Contact forces on a line: energy bounds for AAAAABB with masses 1 : 4

Particles on a continuous line, at zero total momentum, have H = Σpᵢ²/2mᵢ − Σgᵢⱼ δ(xᵢ − xⱼ), with ħ = 1, masses m_A = 1 and m_B = 4, and couplings g_AA = 3, g_AB = 2 and g_BB = 1. Like particles are bosons. Bound the bottom E of the spectrum of AAAAABB, and test its stability.

Bounds given as decimals are rounded outwards (lower ones down, upper ones up), and decimal values of ε down. Percentages come from the printed numbers.

Pairs. If the kinetic energy is shared out as Σaᵢⱼpᵢⱼ², with pᵢⱼ conjugate to xᵢ − xⱼ, each attractive pair contributes at least −g²/4a. With μ the reduced mass, the naive a = 1/(12μ) drops the pairs' overall motion, and Hall and Post's a = (mᵢ + mⱼ)/(2μΣm) does not. Their optimized version also mixes spectators' momenta into each pᵢⱼ (particles are numbered alphabetically). Percentages are gaps to the best upper bound, relative to its size.
The attractive pairs AA, AB and BB get a = (1/6, 5/48, 1/24) and E ≥ 10 × (−27/2) + 10 × (−48/5) − 6 = −237 (119%), or a = (2/13, 25/104, 2/13) and E ≥ 10 × (−117/8) + 10 × (−104/25) − 13/8 = −7579/40 (75%). With p₁₂ = (p₁ − p₂)/2, p₁₆ = (p₁ − p₆)/2 − (9/58)(p₂ + p₃ + p₄ + p₅) − (5/29)p₇ and p₆₇ = (p₆ − p₇)/2, the shares can be a = (0.28540, 0.16685, 0.070938), rounded down, and E ≥ −142.3 (32%).

Orderings. Cut space into the orderings of the particles, and split each contact's g into shares y and y′ for the two orderings that meet there. In one ordering, give the particles numbers u that step up by y from left to right. Completing the squares |∂ᵢΨ + 2mᵢuᵢΨ|², with Σmu shifted to 0, absorbs those shares and leaves the energy ε = −2[Σmu² − (Σmu)²/Σm], so E ≥ min ε. One choice is y = g/2. Another is Barta's, 2mᵢuᵢ = −∂ᵢ ln ψ for ψ = exp(−Σκᵢⱼ|xᵢ − xⱼ|) with κ = μg, and then ε is ψ's local energy. Mirror images are counted together.
Here κ = 3/2 (AA), 8/5 (AB) and 2 (BB).
ordering | ε for y = g/2 | 2mu from ψ | its ε
AAAAABB | −2043/13 | −46/5, −31/5, −16/5, −1/5, 14/5, 6, 10 | −438/5
AAAABAB | −1801/13 | −46/5, −31/5, −16/5, −1/5, 14/5, 6, 10 | −2454/25
AAAABBA | −1295/13 | −46/5, −31/5, −16/5, −1/5, 14/5, 34/5, 46/5 | −2894/25
AAABAAB | −1867/13 | −46/5, −31/5, −16/5, −2/5, 3, 6, 10 | −2542/25
AAABABA | −1240/13 | −46/5, −31/5, −16/5, −2/5, 3, 34/5, 46/5 | −2982/25
AAABBAA | −921/13 | −46/5, −31/5, −16/5, −2/5, 18/5, 31/5, 46/5 | −3246/25
AABAAAB | −2241/13 | −46/5, −31/5, −18/5, 0, 3, 6, 10 | −2454/25
AABAABA | −1493/13 | −46/5, −31/5, −18/5, 0, 3, 34/5, 46/5 | −2894/25
AABABAA | −81 | −46/5, −31/5, −18/5, 0, 18/5, 31/5, 46/5 | −3158/25
ABAAAAB | −2923/13 | −46/5, −34/5, −3, 0, 3, 6, 10 | −438/5
ABAAABA | −158 | −46/5, −34/5, −3, 0, 3, 34/5, 46/5 | −526/5
BAAAAAB | −301 | −10, −6, −3, 0, 3, 6, 10 | −70
Halving is limited by BAAAAAB, where u = (0, 1, 5/2, 4, 11/2, 7, 8) and E ≥ −2[717/2 − 52²/13] = −301 (178%). Barta's choice is limited by AAABBAA, and gives E ≥ −3246/25 (20%).

Best shares. Maximizing min ε, with y + y′ ≥ g at each contact, is a convex problem, whose solution is rounded here. The last column compares its multipliers with the orderings' probabilities in the best one-term trial state, each rounded so that they add up to 1.
ordering | y | ε | probability
AAAAABB | 1.5, 1.5, 1.5, 1.5, −0.05, 0.5 | −109.1 | 0.068 / 0.080
AAAABAB | 1.5, 1.5, 1.5, 0.71, 2.05, −0.84 | −109.0 | 0.076 / 0.080
AAAABBA | 1.5, 1.5, 1.5, 0.67, 0.5, 2.84 | −108.9 | 0.127 / 0.117
AAABAAB | 1.5, 1.5, 1.47, 1.29, 1.5, −0.88 | −108.8 | 0.075 / 0.080
AAABABA | 1.5, 1.5, 1.43, 1.33, −0.12, 2.88 | −108.9 | 0.129 / 0.117
AAABBAA | 1.5, 1.5, 1.4, 0.5, 2.12, 1.5 | −109.2 | 0.160 / 0.141
AABAAAB | 1.5, 2.23, 0.53, 1.5, 1.5, −0.92 | −108.9 | 0.066 / 0.076
AABAABA | 1.5, 2.2, 0.57, 1.5, −0.16, 2.92 | −109.1 | 0.116 / 0.112
AABABAA | 1.5, 2.16, 0.6, 0.6, 2.16, 1.5 | −108.9 | 0.074 / 0.067
ABAAAAB | 3, −0.23, 1.5, 1.5, 1.5, −0.96 | −109.2 | 0.050 / 0.063
ABAAABA | 2.96, −0.2, 1.5, 1.5, −0.2, 2.96 | −108.7 | 0.045 / 0.046
BAAAAAB | −1, 1.5, 1.5, 1.5, 1.5, −1 | −109.0 | 0.014 / 0.021
So E ≥ −109.2, and with six decimals in y, E ≥ −108.95 (0.73%, 0.1 s).

Upper bounds. The state exp(−Σ c × gap between neighbours) is continuous if each rate c depends only on the two groups that the gap separates, and an ordering then has weight Π1/c, as does its mirror image.
Barta's ψ has c = 46/5 (A|AAAABB), 10 (B|AAAAAB), 77/5 (AA|AAABB), 16 (AB|AAAAB), 16 (BB|AAAAA), 93/5 (AAA|AABB), 19 (AAB|AAAB) and 94/5 (ABB|AAAA), and the weighted mean of its ε gives E ≤ −106.1. Rates (8.8, 13, 15, 18, 18, 19, 20, 20) give −107.61, and a sum of six such terms gives −108.16 (11 s).

Result. The same method bounds the fragments, whose energies are the break-up thresholds. For the whole cluster, −108.95 ≤ E ≤ −108.16. The thresholds obey E(AAAAAB) ≥ −72.51, E(AAAABB) ≥ −66.08, E(AAAAA) + E(BB) ≥ −46.00 and E(AAAAB) + E(AB) ≥ −42.21, and the rest are no lower than the last, so AAAAABB is stable by at least 35.